An interlayer exciton in a magnetic field

The carriers' planes are d = 0.2 apart, so v = 1/√(r² + 0.04). In excitonic units the relative motion in the continuum plane has H = −½∇² + V, with V = −v + 0.0078125r² for equal masses and zero pseudomomentum in a field B = 0.25. Enclose E, the lowest level with angular momentum m = 0.

Bounds are rounded outwards (lower ones down, upper ones up), and coefficients so as to lower each tangent and raise the parabola. Gaps and percentages come from the printed numbers.

Near 0, v ≈ 5 − 62.5r², and far out v ≈ 1/r − 0.02/r³. Since V ≥ −1/r, the Coulomb level with no nodes, n = 1/2, gives E ≥ −1²/(2·0.5²) = −2. V is convex in 1/r, so it lies above its tangent at r = 0.37, −0.535 − 0.6816/r. Hence E ≥ −0.535 − 0.6816²/(2·0.5²) ≥ −1.465. V is concave in r², so it lies below the parabola −1.327 + 0.3656r² that touches at r = 1.1. Its frequency is ω = √0.7312, so E ≤ −1.327 + ω ≤ −0.471.

The positive function ψ = (r + 0.2)^(0.3) exp(−1.517r) has
  Hψ/ψ = V − 1.1506445 + 0.0085/r + 1.2051/(r + 0.2) + 0.105/(r + 0.2)².
Interval arithmetic shows that this exceeds −1.071 everywhere, so by Barta's theorem E does too.
Some values, each from the unrounded v:
r | r·v | V | tangent | parabola | Hψ/ψ
0.02 | 0.0995 | −4.98 | −34.6 | −1.33 | 1.95
0.08 | 0.371 | −4.64 | −9.06 | −1.32 | −0.0435
0.2 | 0.707 | −3.54 | −3.94 | −1.31 | −0.974
0.4 | 0.894 | −2.23 | −2.24 | −1.27 | −1.06
0.6 | 0.949 | −1.58 | −1.67 | −1.20 | −1.04
0.8 | 0.970 | −1.21 | −1.39 | −1.09 | −1.04
1 | 0.981 | −0.973 | −1.22 | −0.961 | −1.04
2 | 0.995 | −0.466 | −0.876 | 0.135 | −1.04
4 | 0.999 | −0.125 | −0.705 | 4.52 | −0.980

Temple's E ≥ ⟨H⟩ − variance/(ρ − ⟨H⟩) needs a floor ρ under all but one level of m = 0. The tangent at r = 2, with n = 3/2, gives 0.0888 − 1.111²/(2·1.5²) ≥ −0.1855. That is used as ρ. The trial φ = (1 + 2.1r)exp(−2.1r) has Hφ = (4.41 − 4.6305r)exp(−2.1r) + Vφ, so ⟨H⟩ ≈ 0.735 − 1.735 + 0.006 = −0.994, the first term being kinetic, with variance 0.0234. Subtracting 0.0234/0.809 gives E ≥ −1.023.

Lehmann's and Ritz's bounds from (1 + αr)exp(−αr), with a geometric sequence of α chosen afresh in each row. The moments (uncertified) are Ritz's, and the variance is that of the mixture with the highest Temple bound. Gaps are relative to the last ⟨v⟩.
functions | first α | ratio | ⟨r⟩ | ⟨v⟩ | variance | lower | upper | gap/⟨v⟩ | seconds, given the α
1 | 2.1 | – | 0.741 | 1.73 | 0.023 | −1.023 | −0.993 | 0.018 | 0.02
2 | 1.7 | 2 | 0.831 | 1.63 | 0.0027 | −1.0085 | −1.0052 | 0.0020 | 0.03
3 | 1.7 | 2 | 0.829 | 1.63 | 0.0010 | −1.0066 | −1.0053 | 8.0e-4 | 0.03
5 | 0.9 | 2 | 0.827 | 1.63 | 1.6e-4 | −1.00540 | −1.00528 | 7.4e-5 | 0.04
8 | 2 | 1.2 | 0.828 | 1.63 | 3.5e-6 | −1.0053242 | −1.0053205 | 2.3e-6 | 0.07
12 | 1 | 1.3 | 0.828 | 1.63 | 2.6e-8 | −1.005321159 | −1.005321131 | 1.7e-8 | 0.09

So −1.005321159 ≤ E ≤ −1.005321131. Half of the variance comes from r < 1.3 with one function, and from r < 1.1 with 12. Relative to ⟨v⟩, the earlier lower bounds fall short of the best upper one by 61% (Coulomb), 28% (tangent) and 4.0% (Barta).

Varying B:
B | tangent | parabola | lower | upper
0.0875 | −1.466 | −0.479 | −1.0121 | −1.0120
0.175 | −1.466 | −0.476 | −1.0093 | −1.0092
0.25 | −1.465 | −0.471 | −1.0054 | −1.0053
0.35 | −1.464 | −0.465 | −0.9982 | −0.9981
0.7 | −1.457 | −0.42 | −0.9571 | −0.9570